Bounds on the magnetization curve of the spin-1/2 Heisenberg antiferromagnet on the Cairo pentagonal lattice, J = (1, 1/4)

Spins 1/2 sit on the infinite Cairo pentagonal lattice (the dual of the tiling 3².4.3.4). Its 2D cell has six sites (A1, A2, B1 to B4), and B2(0,−1) is B2 shifted by (0,−1) cells. Each cell's ten bonds form two symmetry classes:
class 1, J₁ = 1: A1–B1, A1–B2(0,−1), A1–B3, A1–B4, A2–B1(1,0), A2–B2, A2–B3, A2–B4(1,1) (making a connected net)
class 2, J₂ = 1/4: B1–B2, B3–B4(1,0) (making dimers)
H = Σ J Sᵢ·Sⱼ − h Σ Sᶻᵢ counts each bond once, with ħ = 1. Bound the ground-state energy per site e at every h ≥ 0, and the field h* at which all spins become polarized.

Decimal bounds and ranges are rounded outwards (lower ends down, upper ends up). Gaps and the trial energy's size come from the rounded bounds.

Let c₁, c₂ be the mean of ⟨S·S⟩ over each class, and m that of ⟨Sᶻ⟩, which by site letter is m = (1/3)m(A) + (2/3)m(B). Then e = (4/3)c₁ + (1/12)c₂ − hm. A piece with total spin T has Tᶻ ≤ T, so any rising line under its levels, plotted against T, is an operator inequality in Tᶻ. Averaged over the piece's symmetry copies, it holds for these means in any state. S₁, S₂, … are a piece's spins as listed, and a sum of spins shares its letter with its quantum number.

The bond A1–B1 has levels −3/4, 1/4 at T = 0, 1, so c₁ ≥ max[−3/4, m(A) + m(B) − 3/4].
The bond B1–B2 likewise gives c₂ ≥ max[−3/4, 2m(B) − 3/4].
(a) On the four-arm star {A1, B1, B3, B4, B2(0,−1)}, K = S₂+S₃+S₄+S₅ and T = S₁+K give S₁·K = (1/2)T(T+1) − (1/2)K(K+1) − 3/8. Its lowest level for each T is −1, −3/2, 1 at T = 1/2, 3/2, 5/2, and Tᶻ averages to m(A) + 4m(B). So
  4c₁ ≥ max[−3/2, (5/2)m(A) + 10m(B) − 21/4].

Minimizing e under these, with c₁ ≤ 1/4, c₂ ≤ 1/4, |m(A)| ≤ 1/2 and |m(B)| ≤ 1/2, gives a broken line:
h | optimal c₁, c₂ | optimal m(A), m(B) | e ≥
0 to 1/2 | −3/8, −3/4 | 3/8, 0 | −9/16 − (1/8)h
1/2 to 41/12 | −3/8, 0 | 0, 3/8 | −1/2 − (1/4)h
above 41/12 | 1/4, 1/4 | 1/2, 1/2 | 17/48 − (1/2)h
As e is concave in h, and its slope is at least −1/2, only the corners need proof, each by a positive combination of the inequalities:
  h = 0: e = (1/12)c₂ + (4/3)c₁ ≥ −1/16 − 1/2 = −9/16
  h = 1/2: e = (1/6)(c₁ − m(A) − m(B)) + (1/12)(c₂ − 2m(B)) + (7/6)c₁ ≥ −1/8 − 1/16 − 7/16 = −5/8
  h = 41/12: e = (22/27)(c₁ − m(A) − m(B)) + (1/12)(c₂ − 2m(B)) + (7/108)(8c₁ − 5m(A) − 20m(B)) ≥ −11/18 − 1/16 − 49/72 = −65/48

Trial states give upper bounds. In the cone state the spins have azimuth 0° at A1, 0° at A2, 180° at B1, 180° at B2, 180° at B3, 180° at B4 in every cell, and one polar angle θ. So e ≤ −(5/16) sin²θ + (17/48) cos²θ − (1/2)h cos θ, which is least at cos θ = (3/8)h, up to 1.
State 1 has A1 and A2 down and the rest up: c₁ = −1/4, c₂ = 1/4 and m = 1/6, so e ≤ −5/16 − (1/6)h.
State 2 has all spins up: c₁ = 1/4, c₂ = 1/4 and m = 1/2, so e ≤ 17/48 − (1/2)h.

The pieces are added one at a time below. Gaps are relative to 0.312, the size of the trial energy at h = 0. The last column is what the inequalities allow once e is at most the trial energy, before that is rounded.
h | e ≥ from bonds | with (a) | e ≤ | gap | m over its saturated value
0 | −1.063 | −0.563 | −0.312 (state 1) | 80% | ≤ 0.61
0.5 | −1.063 | −0.625 | −0.395 (state 1) | 74% | ≤ 0.66
1 | −1.146 | −0.750 | −0.479 (state 1) | 87% | ≤ 0.73
1.5 | −1.230 | −0.875 | −0.562 (state 1) | 100% | ≤ 0.83
2 | −1.313 | −1.000 | −0.687 (cone) | 100% | 0.12 to 0.95
2.5 | −1.396 | −1.125 | −0.898 (cone) | 73% | 0.27 to 1.00
3 | −1.480 | −1.250 | −1.145 (state 2) | 34% | 0.41 to 1.00

Above h = 41/12 the lower bound equals the polarized state's energy, so h* ≤ 41/12. The cone is lower than that state up to h = 8/3. Small tilts εu, with u = 2, 2, −1, −1, −1, −1 on A1, A2, B1, B2, B3, B4, do better. As Σ(uᵢ − uⱼ)² is 72 and 0 by class, they change a cell's energy by ε²/2 times hΣSᵢuᵢ² − ΣJSᵢSⱼ(uᵢ − uⱼ)² = 6h − 18, which is negative for h < 3. So 3.000 ≤ h* ≤ 3.417.